A ground-state bootstrap for a spin-½ chain of period two with XIZ, ZZX, YY, X and Z terms

Each cell n ∈ ℤ has two spins ½, with Pauli matrices (Xₙ, Yₙ, Zₙ) and (X′ₙ, Y′ₙ, Z′ₙ), and

H = Σₙ [X′ₙZ′ₙ₊₁ − 0.75 Z′ₙZₙ₊₁X′ₙ₊₁ − Y′ₙYₙ₊₁ − 0.5 X′ₙ + Z′ₙ].

Without a trial state, bound ⟨X′ₙ⟩ and the energy per cell, e, in every translation-invariant ground state.

Bounds are rounded outwards (lower ones down, upper ones up). Widths and percentages come from the printed bounds.

A ground state is stationary and no local operator A can lower its energy, so ⟨[H, A]⟩ = 0 and ⟨A†[H, A]⟩ ≥ 0. For example,

[H, Xₙ] = 2i(Y′ₙ₋₁Zₙ − 0.75Z′ₙ₋₁YₙX′ₙ),
[H, Zₙ] = 2i(−Y′ₙ₋₁Xₙ),
[H, X′ₙ] = 2i(Y′ₙ + Z′ₙYₙ₊₁ + X′ₙ₋₁Y′ₙ − 0.75Y′ₙZₙ₊₁X′ₙ₊₁),
[H, Z′ₙ] = 2i(0.5Y′ₙ − X′ₙYₙ₊₁ − Y′ₙZ′ₙ₊₁ + 0.75Z′ₙ₋₁ZₙY′ₙ).

A semidefinite program over locally translation-invariant density matrices on four spins (ordered 1, 1′, 2, …) gives only ⟨X′ₙ⟩ ≥ −1. Each line adds one equation, or the real part of one inequality, rescaled and with its strings translated to the origin. It was picked for its gain and brevity, from up to 12 violated ones tried at that step. Its value at the previous optimum and the program's new bound follow. Any last steps that gained almost nothing are left out.
- A = Y′₁ + 2iZ′₁: ⟨5X′₁ + 6Z′₁ + 8Y′₁Y₂ − 6Z′₁Z₂ − 12X′₁Z′₂ + 9Z′₁Z₂X′₂⟩ ≥ 4 (was −5.00), and now ⟨X′ₙ⟩ ≥ −0.967.
- A = Y′₁: ⟨4X′₁ + 2Z′₁ + 4X′₁X′₂ − 4Z′₁Z′₂ − 3X′₁Z₂X′₂ + 3Z′₁Z₂Z′₂⟩ = 0 (was 2.74), and now ⟨X′ₙ⟩ ≥ −0.954.
- A = Y₁: ⟨Z′₁X₂X′₂⟩ = 0 (was 0.16), and now ⟨X′ₙ⟩ ≥ −0.946.

Starting afresh from ⟨X′ₙ⟩ ≤ 1:
- A = Y′₁: ⟨4X′₁ + 2Z′₁ + 4X′₁X′₂ − 4Z′₁Z′₂ − 3X′₁Z₂X′₂ + 3Z′₁Z₂Z′₂⟩ = 0 (was 8.00), and now ⟨X′ₙ⟩ ≤ 0.754.
- A = Z₁Y′₁: ⟨4Z₁X′₁ + 2Z₁Z′₁ + 3Z′₁Z′₂ + 4X′₁Z₂X′₂ + 4Y′₁X₂Y′₂ − 4Z₁Z′₁Z′₂ − 3Z₁X′₁Z₂X′₂⟩ = 0 (was 6.64), and now ⟨X′ₙ⟩ ≤ 0.664.
- A = X₁Y′₁: ⟨4X₁X′₁ + 2X₁Z′₁ + 4X′₁X₂X′₂ − 4Y′₁Z₂Y′₂ − 4X₁Z′₁Z′₂ − 3X₁X′₁Z₂X′₂⟩ = 0 (was 2.20), and now ⟨X′ₙ⟩ ≤ 0.662.
- A = Y₁: ⟨Z′₁X₂X′₂⟩ = 0 (was 0.24), and now ⟨X′ₙ⟩ ≤ 0.657.

Starting afresh from e ≤ 2.256:
- A = X′₁: ⟨4Z′₁ − 4Y′₁Y₂ + 4X′₁Z′₂ − 3Z′₁Z₂X′₂⟩ ≤ 0 (was 9.16), and now e ≤ 0.501.
- A = Z′₁: ⟨2X′₁ + 4Y′₁Y₂ − 4X′₁Z′₂ + 3Z′₁Z₂X′₂⟩ ≥ 0 (was −2.00), and now e ≤ 0.448.
- A = X₁ − iY₁: ⟨2Y′₁Y₂ + 3Z′₁X′₂ + 3Z′₁Z₂X′₂⟩ ≥ 0 (was −1.01), and now e ≤ 0.423.

The state may be averaged over complex conjugation and over the Pauli strings that commute with H, which settles many equations. With the remaining ones that fit the window (for single strings A within it), and the inequalities of all A on k adjacent spins, the bounds are as follows. Widths are those of e, relative to the estimate |e| ≈ 2.2612 from the trial state below.

spins | k | equations | ⟨X′ₙ⟩ | e | width / |e| | time
4 | 1 | 8 | −0.943 to 0.655 | −2.486 to 0.386 | 127% | 0.2 s
5 | 2 | 34 | −0.011 to 0.596 | −2.3494 to −1.617 | 32% | 2 s

A matrix-product state of bond dimension 16 has ⟨X′ₙ⟩ = 0.5821 and proves e ≤ −2.2612. On five spins:

conditions | ⟨X′ₙ⟩
equations only | −0.967 to 0.612
equations, k = 1 | −0.769 to 0.612
equations, k = 2 | −0.011 to 0.596
e ≤ −2.2612 only | 0.229 to 0.705
equations, k = 2, e ≤ −2.2612 | 0.362 to 0.594

The interval from commutators, of width 0.607, is 1.3 times wider than the one from the trial energy, of width 0.476. On five spins positivity alone gives e ≥ −2.3889, and commutators raise that to −2.3494, closing about 31% of its gap to −2.2612. Without a trial state, the best bounds are −0.011 ≤ ⟨X′ₙ⟩ ≤ 0.596 and −2.3494 ≤ e ≤ −1.617. They come from the first table's row for five spins. The programs' certificates are not printed.